Effective mass along ∇z from the ground state's density, in an orthorhombic lattice with space group Pmna

In the infinite continuum, H = −∇² + (∇²√ρ)/√ρ has ground state √ρ, where

ρ = 1 − 0.35 C₁ + 0.7 C₂ + 0.35 C₃
C₁ = cos y
C₂ = sin y sin z
C₃ = cos x cos z

The coordinates are the phases of the reciprocal basis vectors, in which ∇² = ∂x² + 0.75∂y² + 1.25∂z². For small k along ∇z the lowest band is φ|k|². Bound φ = m/m*, which is also a mean-field condensate's superfluid fraction at this density.

Bounds are rounded outwards (lower ones down, upper ones up). Percentages come from the printed numbers.

For periodic u, the state √ρ exp(iκ(z + u)) has energy κ²J, where J = ⟨ρ|∇(z + u)|²⟩ is a mean over the cell. The best u is exact to order κ², so φ = min J/1.25. Subdividing the cell proves 0.12 ≤ ρ ≤ 1.88, so φ ≥ 0.12. By Cauchy–Schwarz, any conserved current also gives a lower bound. A uniform one gives φ ≥ 1/⟨1/ρ⟩ ≥ 0.71, and straight streamlines (Leggett) the mean of each line's harmonic mean, φ ≥ 0.81. At fixed z, ρ averages to 1, so no u(z) improves on φ ≤ 1.

Any u has a residual r = ∇·ρ∇(z + u), and correcting it would lower J by exactly ⟨r (−∇·ρ∇)⁻¹ r⟩. Replacing ρ there by its extremes puts the minimum between J − R/0.12 and J − R/1.88, where R = ⟨r (−∇²)⁻¹ r⟩. These nine waves are needed, with −∇²f = tf:

wave | t | mean square
f₁ = sin y cos z | 2 | 1/4
f₂ = cos x sin z | 2.25 | 1/4
f₃ = cos x sin y | 1.75 | 1/4
f₄ = cos x cos y sin z | 3 | 1/8
f₅ = sin 2y cos z | 4.25 | 1/4
f₆ = sin 2z | 5 | 1/2
f₇ = cos x sin y cos 2z | 6.75 | 1/8
f₈ = cos 2y sin 2z | 8 | 1/4
f₉ = cos 2x sin 2z | 9 | 1/4

∇z·∇C₁ = 0, ∇z·∇C₂ = 1.25 f₁ and ∇z·∇C₃ = −1.25 f₂. So u = 0 has r = 0.875 f₁ − 0.4375 f₂ and R = 0.875²×(1/4)/2 + 0.4375²×(1/4)/2.25 ≈ 0.1170, giving 0.22 ≤ φ ≤ 0.96, which gains nothing from below. Next vary u in f₁ and f₂.

−∇·(C₁∇f₁) = (11/8) f₅
−∇·(C₂∇f₁) = (5/8) f₆ − f₈
−∇·(C₃∇f₁) = (3/8) f₃ + (13/8) f₇
−∇·(C₁∇f₂) = (9/4) f₄
−∇·(C₂∇f₂) = (1/2) f₃ − (7/4) f₇
−∇·(C₃∇f₂) = (5/8) f₆ + (9/8) f₉

With coefficients c₁ and c₂, J = 1.25 − 0.4375 c₁ + 0.21875 c₂ + 0.5 c₁² + 0.5625 c₂². Near its minimum, u = 0.44 f₁ − 0.19 f₂ has J ≈ 1.1330 and
r = −0.005 f₁ − 0.01 f₂ + 0.00875 f₃ − 0.149625 f₄ + 0.21175 f₅ − 0.1509375 f₆ − 0.483 f₇ + 0.308 f₈ + 0.0748125 f₉.
Then R ≈ 0.0133 (its largest parts being 32% from f₇, 22% from f₈ and 20% from f₅), so 0.817 ≤ φ ≤ 0.901. The best u has the symmetry of ∇z·∇ρ, and all such waves up to a cutoff give:

symmetrized waves in u | J/1.25 ≤ | φ ≥ | φ ≤ | width/(1 − φ) | time
3 with t ≤ 2.25 | 0.907 | 0.817 | 0.901 | 77% | 1 ms
7 with t ≤ 5 | 0.902 | 0.841 | 0.898 | 52% | 5 ms
18 with t ≤ 9 | 0.894 | 0.880 | 0.893 | 12% | 1 ms
40 with t ≤ 16 | 0.8921 | 0.8882 | 0.8919 | 3.4% | 1 ms
89 with t ≤ 27.75 | 0.89147 | 0.89077 | 0.89142 | 0.60% | 6 ms
198 with t ≤ 48 | 0.89134 | 0.89123 | 0.89134 | 0.10% | 8 ms
437 with t ≤ 83 | 0.8913151 | 0.8913087 | 0.8913147 | 0.0055% | 24 ms
636 with t ≤ 107.25 | 0.8913140 | 0.8913122 | 0.8913139 | 0.0016% | 34 ms

So 1.1219391 ≤ m*/m ≤ 1.1219414. Second order in ρ − 1 gives 1 − 0.1170/1.25, which is provably too high, by about 14% of 1 − φ. Along ∇x, φ lies in [0.984, 0.985], so that direction is lighter. Along ∇y, φ lies in [0.876, 0.877], so that direction is heavier.

Changing the modulation gives:

ρ | second order | certified φ
1 − 0.175 C₁ + 0.35 C₂ + 0.175 C₃ | 0.977 | [0.975, 0.976]
1 + 0.7 C₂ + 0.35 C₃ | 0.906 | [0.896, 0.897]
1 − 0.35 C₁ + 0.35 C₃ | 0.983 | [0.981, 0.982]
1 − 0.35 C₁ + 0.7 C₂ | 0.923 | [0.913, 0.914]